A strict-correlation bound on the ground state of three electrons hopping on 9 sites of a simple cubic lattice

A finite lattice model has three spin-polarized electrons, at most one per site. The sites are A (1,0,0), B (1,1,0), C (2,1,0), D (1,2,0), E (2,2,0), F (3,2,0), G (0,1,1), H (1,1,1), J (2,1,1). The softened Coulomb pair energy 240/(r + 1) is rounded to w = 120, 99, 88, 80, 74, 70, 63, 56 at squared distances r² = 1, 2, 3, 4, 5, 6, 8, 11. An attraction −w to each of A and G (−170 on the site itself) gives the rounded site energies v = A −258, B −219, C −173, D −168, E −144, F −119, G −258, H −219, J −168. With n_i counting the particles on site i, the Hamiltonian is Ĥ = T + Σ v_i n_i + W, where W is the total repulsion and T hops with amplitude −t = −50 along the bonds AB, BC, BD, BH, CE, CJ, DE, EF, GH, HJ. E₀ is its lowest eigenvalue.

Bounds are rounded outwards (lower ones down, upper ones up). Gaps come from the printed numbers.

The pair energies are
    B   C   D   E   F  G   H   J
A 120  99  80  74  63 88  99  88
B     120 120  99  74 99 120  99
C          99 120  99 74  99 120
D             120  80 88  99  88
E                 120 70  88  99
F                     56  70  88
G                        120  80
H                            120

Upper bounds. Without hopping, a best configuration (list of occupied sites) is ABG, with repulsion 120 + 88 + 99 = 307 and site energy −735, so E₀ ≤ −428. A trial vector from diagonalizing 84 states gives E₀ ≤ −599.06, with ⟨n⟩ = A 0.80, B 0.29, C 0.25, D 0.15, E 0.32, F 0.09, G 0.72, H 0.27, J 0.10 (rounding makes them total 2.99). Gaps are relative to the 171.06 that hopping gains.

Lower bounds. For any potential u, Ĥ = (T + Σ (v_i + u_i) n_i) + (W − Σ u_i n_i). The first part describes free fermions, and is at least the sum of its lowest filled levels, which are rounded down here. The second is classical, and is at least its minimum over the 84 configurations.
1. Take u = 0. The filled levels sum to −335.87 − 286.49 − 253.78 = −876.14. The classical minimum is 207, at AFG. So E₀ ≥ −669.14 (gap 41%).
2. Take u = −v, which leaves bare hopping. The filled levels sum to −130.86 − 72.43 − 44.40 = −247.69. The classical minimum is 307 − 735 = −428, at ABG (tied with ACG, ADG, AEG, AFG, AGH and AGJ). So E₀ ≥ −675.69 (gap 45%).
3. Take the mean field of the trial occupations, Σ_{j≠i} w_ij ⟨n_j⟩, rounded and shifted: u = (1, 97, 69, 69, 32, 16, 0, 87, 73). The filled levels sum to −287.88 − 271.93 − 217.66 = −777.47. The classical minimum is 264 − 200 = 64, at BFH. So E₀ ≥ −713.47 (gap 67%).
4. Maximize over u, which is Kohn–Sham theory with the strictly correlated functional, and round: u = (78, 110, 64, 52, 35, 0, 52, 81, 49). The filled levels sum to −258.66 − 222.61 − 192.32 = −673.59. The classical minimum is 307 − 240 = 67, at ABG (tied with ACG, ADH, AEG, AEH, BCG, BFG and BGJ). So E₀ ≥ −606.59 (gap 4.4%).

Before u is rounded, mixtures of the free ground states and of the classical minima share one density, A 0.74, B 0.30, C 0.24, D 0.16, E 0.33, F 0.12, G 0.70, H 0.30, J 0.12 (uncertified; rounding makes them total 3.01). The determinant of the filled levels is itself a trial state, with energy at most −597.4. The gap of 7.53 has two sources: the trial vector lies 1.21 above step 4's sum of levels and 6.32 above its classical minimum. Eight of the vector's likeliest configurations are
configuration | repulsion W | Σu | W − Σu above its minimum | probability
AEG | 74 + 88 + 70 = 232 | 165 | 0 | 0.154
ACG | 99 + 88 + 74 = 261 | 194 | 0 | 0.143
ADG | 80 + 88 + 88 = 256 | 182 | 7 | 0.082
ABG | 120 + 88 + 99 = 307 | 240 | 0 | 0.081
AEH | 74 + 99 + 88 = 261 | 194 | 0 | 0.066
BEG | 99 + 99 + 70 = 268 | 197 | 4 | 0.052
AGJ | 88 + 88 + 80 = 256 | 179 | 10 | 0.048
ACH | 99 + 99 + 99 = 297 | 223 | 7 | 0.047

Changing the hopping, with u optimized anew and each gap relative to that hopping's gain:
t | E₀ ≥, with u = 0 | E₀ ≥, best u | E₀ ≤ | gap
2 | −530.3 | −433.0555 | −433.0394 | 0.32%
8 | −539.3 | −449.471 | −449.222 | 1.2%
20 | −565.9 | −487.66 | −486.01 | 2.8%
50 | −669.2 | −606.59 | −599.06 | 4.4%
80 | −800.0 | −740.58 | −730.13 | 3.5%
200 | −1373.9 | −1313.02 | −1300.19 | 1.5%